A relativistic kinetic energy with a cubic potential on the line

(a) A particle on the line has H = √(p² + M²) + V with M = 0 and V = |x|³ + 2x² + |x|/4 (ħ = c = 1). Enclose its lowest energy E₀.
(b) As in (a), with M = 1/2.
(c) As in (a), with M = 1.

Bounds are rounded outwards (lower ones down, upper ones up). Gaps and percentages come from the rounded numbers as printed.

(a) As e^(−t|p|) preserves positivity, Barta's |p| ≥ (|p|φ)/φ holds for φ > 0. On the Poisson kernel b(b² + x²)^(−1), |p| acts as −∂/∂b. Take x > 0, since all terms are even.

φ = (9/16 + x²)^(−1) gives |p| ≥ (3/4 − 4x²/3)/(9/16 + x²). With U = V + (3/4 − 4x²/3)/(9/16 + x²),
  (16x² + 9)(U − 61/50) = 16x⁵ + 32x⁴ + 13x³ − 1714x²/75 + 9x/4 + 51/50 = (x − 2/5)²(16x³ + 224x²/5 + 735x/16 + 51/8) + 137x³/400 + 1061x²/3000 ≥ 0
so E₀ ≥ 61/50 = 1.22.

Upper bound. The state ψ = e^(−a²x²/2) has ⟨H⟩ = a/√π + 1/(√π·a³) + 1/a² + 1/(4√π·a). That is least near a = 1.78, and a = 5/3 gives E₀ ≤ 5/(3√π) + 27/(125√π) + 9/25 + 3/(20√π) < 1.507.

So 1.220 ≤ E₀ ≤ 1.507, a gap of 19% of the height above M + min V (1.49). Numerically (uncertified) E₀ ≈ 1.4945. On the same scale the lower bound misses it by 18%, and the upper by 0.84%.

(b) By Cauchy–Schwarz, √(p² + M²) ≥ k|p| + M√(1 − k²) for 0 ≤ k ≤ 1.

φ = (9/16 + x²)^(−1) gives |p| ≥ (3/4 − 4x²/3)/(9/16 + x²). With k = 4/5 and U = V + (4/5)((3/4 − 4x²/3)/(9/16 + x²)),
  (16x² + 9)(U − 21/20) = 16x⁵ + 32x⁴ + 13x³ − 238x²/15 + 9x/4 + 3/20 = (x − 3/10)²(16x³ + 208x²/5 + 325x/9 + 5/3) + 92x³/225 + 146x²/375 ≥ 0
so E₀ ≥ 21/20 + 3/10 = 27/20 = 1.35.

Upper bound. The state ψ = e^(−a²x²/2) has ⟨H⟩ ≤ √(a²/2 + 1/4) + 1/(√π·a³) + 1/a² + 1/(4√π·a), by concavity of the root. That is least near a = 1.70, and a = 5/3 gives E₀ ≤ √59/6 + 27/(125√π) + 9/25 + 3/(20√π) < 1.85.

So 1.35 ≤ E₀ ≤ 1.85, a gap of 43% of the height above M + min V (1.17). Numerically (uncertified) E₀ ≈ 1.670. On the same scale the lower bound misses it by 27%, and the upper by 15%.

(c) φ = (4/9 + x²)^(−1) gives |p| ≥ (2/3 − 3x²/2)/(4/9 + x²). With k = 3/5 and U = V + (3/5)((2/3 − 3x²/2)/(4/9 + x²)),
  (9x² + 4)(U − 7/8) = 9x⁵ + 18x⁴ + 25x³/4 − 319x²/40 + x + 1/10 = (x − 3/10)²(9x³ + 45x²/2 + 500x/27 + 10/9) + 9x⁴/10 + 569x³/1350 ≥ 0
so E₀ ≥ 7/8 + 4/5 = 67/40 = 1.675.

Upper bound. The state ψ = e^(−a²x²/2) has ⟨H⟩ ≤ √(a²/2 + 1) + 1/(√π·a³) + 1/a² + 1/(4√π·a), by concavity of the root. That is least near a = 1.79, and a = 5/3 gives E₀ ≤ √86/6 + 27/(125√π) + 9/25 + 3/(20√π) < 2.113.

So 1.675 ≤ E₀ ≤ 2.113, a gap of 44% of the height above M + min V (0.992). Numerically (uncertified) E₀ ≈ 1.9918. On the same scale the lower bound misses it by 32%, and the upper by 12%.